A spin-1 Coulomb problem with Weyl spin–orbit coupling, in a Zeeman field

In effective atomic units, H = ½p² + 0.6S·p − ½S_z − 1/r, with spin-1 matrices S. Enclose E, the lowest level with J_z = L_z + S_z = −1, in the 3D continuum.

Bounds are rounded outwards (lower ones down, upper ones up), and each ε up to which W ≥ 0 is proved is rounded down. Gaps and percentages come from the printed numbers.

Without the attraction, H₀ has the lowest band ½p² − √((0.6p_x)² + (0.6p_y)² + (0.6p_z − 0.5)²). At its minimum the spin lies along the field, and the energy is E₀ = −0.6²/2 − 0.5 = −0.68.

Absorbing the coupling into a matrix gauge field costs at most (0.36 + 0.36)/2, so the diamagnetic inequality gives E ≥ −0.5 − 0.36 − 0.5 = −1.36. Giving 0.31p² to the attraction puts its lowest level in this sector, n = 1, at −0.5/0.62. Then the band of H₀ − 0.31p² starts at −0.6²/0.76 − 0.5 = −37/38. Together, E ≥ −1.78014. From above, the trial function e^(−λr) with nℓ, m, spin = 1s, 0, −1 has ⟨H⟩ = 0.5λ² − λ + 0.5, and λ = 1 gives E ≤ 0.

To prove E ≥ ε, show that H − ε has no negative eigenvalue. For a share t of the kinetic energy, write H − ε = [t(p² + λ²)/2 − 1/r] + W. The bracket is diagonal in the Sturmians, which are Coulomb functions with the common exponent λ and ⟨1/r⟩ = 1, here times i^ℓ. Its entries are tλn − 1, with n = radial nodes + ℓ + 1, so only the first few are negative. If W ≥ 0, then W ≥ WP(PWP)⁻¹PW for any projector P (Aronszajn), and with P on a few Sturmians that leaves a finite matrix. For one function φ, with w = ⟨s, Wφ⟩ on each Sturmian s, the determinant changes sign, so that one negative eigenvalue is lifted, if ⟨φ, Wφ⟩ + Σw²/(tλn − 1) < 0. Sturmians left out of a table have w = 0.

Take t = 0.46, λ = 1.3 and ε = −1.23. Then the band of H₀ − 0.23p² starts at −0.6²/1.08 − 0.5 = −5/6. That is at least ε + tλ²/2 = −0.8413, so W ≥ 0. For the single Sturmian φ with nℓ, m, spin = 1s, 0, −1,
  Wφ = [0.702/r + 0.385 + 0.6S·p − ½S_z]φ.
The table has each operator's element between s and φ at λ = 1. By scaling, w is their sum with the weights 0.385/1.3 ≈ 0.29615, 0.6 and −0.5/1.3 ≈ −0.38462, plus 0.702 for s = φ.
s (nℓ, m, spin) | overlap | S·p | S_z | w | tλn − 1 | w²/(tλn − 1)
1s, 0, −1 | 1 | 0 | −1 | 1.383 | −0.402 | −4.758
2s, 0, −1 | −√2/2 | 0 | √2/2 | −0.4814 | 0.196 | 1.182
2p, 0, −1 | 0 | −√2/2 | 0 | −0.4243 | 0.196 | 0.9185
2p, −1, 0 | 0 | √2/2 | 0 | 0.4243 | 0.196 | 0.9185
The last column and ⟨φ, Wφ⟩ = 1.383 add up to −0.36 < 0. That lifts the bracket's only negative entry, so E ≥ −1.23.

Now P takes all Sturmians with n ≤ N. The upper bound is Rayleigh–Ritz's in the same shells, with its own λ, and both are checked in interval arithmetic.
N | functions | λ | t | lower | upper | gap/binding | seconds, given λ
1 | 1 | 1.3 | 0.46 | −1.23 | 0.00 | 13 | 0.01
2 | 4 | 1.2 | 0.32 | −1.03 | −0.38 | 6.8 | 0.01
3 | 10 | 1 | 0.29 | −0.90 | −0.64 | 2.7 | 0.01
5 | 31 | 0.8 | 0.25 | −0.821 | −0.754 | 0.71 | 0.01
7 | 64 | 0.8 | 0.196 | −0.787 | −0.7716 | 0.16 | 0.02
10 | 136 | 0.8 | 0.177 | −0.77540 | −0.77484 | 0.0059 | 0.05
14 | 274 | 0.8 | 0.17 | −0.7750168 | −0.7750124 | 4.6e-5 | 0.08
20 | 571 | 0.8 | 0.17 | −0.7750140489 | −0.7750140467 | 2.3e-8 | 0.5
The binding energy obeys 0.0950140467 ≤ E₀ − E ≤ 0.0950140489, and relative gaps use its lower end. The earlier lower bounds fall short of the best upper one by 616% (diamagnetic inequality), 1060% (shared kinetic energy) and 479% (one-function projection).

Perturbation theory from −1/2 adds 0.5 at first order, and −0.36 (ℓ = 1) at second order. Its total, −0.360, is above the best upper bound by 437% of the binding energy.

Keeping only the lowest angular momenta, at N = 14 and the same λ, with t searched afresh:
max ℓ | its weight in ψ at N = 20 (uncertified) | lower | upper
0 | 0.0083 | −1.29 | 0.00
1 | 0.0558 | −0.98 | −0.39
2 | 0.2540 | −0.89 | −0.65
3 | 0.3020 | −0.847 | −0.729
4 | 0.2083 | −0.821 | −0.757

At N = 14 and λ = 0.8, a small t leaves more Sturmians with tλn < 1, and a large t makes W ≥ 0 fail sooner:
t | 1/(tλ) | W ≥ 0 is proved up to ε = | lower
0.02 | 62.5 | −0.69008 | none found
0.04 | 31.3 | −0.70030 | none found
0.09 | 13.9 | −0.72661 | −0.77517
0.17 | 7.35 | −0.77127 | −0.7750168
0.34 | 3.68 | −0.88153 | −0.882

The best Ritz function's moments (uncertified), with the first trial's in brackets, are ⟨1/r⟩ ≈ 0.216 (1.00), ⟨r⟩ ≈ 5.87 (1.50), ⟨S·p⟩ ≈ −0.735 (0) and ⟨S_z⟩ ≈ 0.893 (−1.00).

Other levels, bounded the same way:
sector | level | lower | upper | level − E ≥ | ≤
J_z = 1 | 1 | −1.262488 | −1.262457 | −0.487474 | −0.487442
J_z = 0 | 1 | −0.952749 | −0.952748 | −0.177735 | −0.177733
J_z = 2 | 1 | −0.854317 | −0.854315 | −0.079303 | −0.079300

Varying the Zeeman field:
Zeeman field | E₀ | binding at least | at most
0 | −0.18 | 0.637603 | 0.637629
0.25 | −0.43 | 0.226025 | 0.226026
0.5 | −0.68 | 0.095014 | 0.095015
1 | −1.18 | 0.073365 | 0.073371
2 | −2.18 | 0.064242 | 0.064285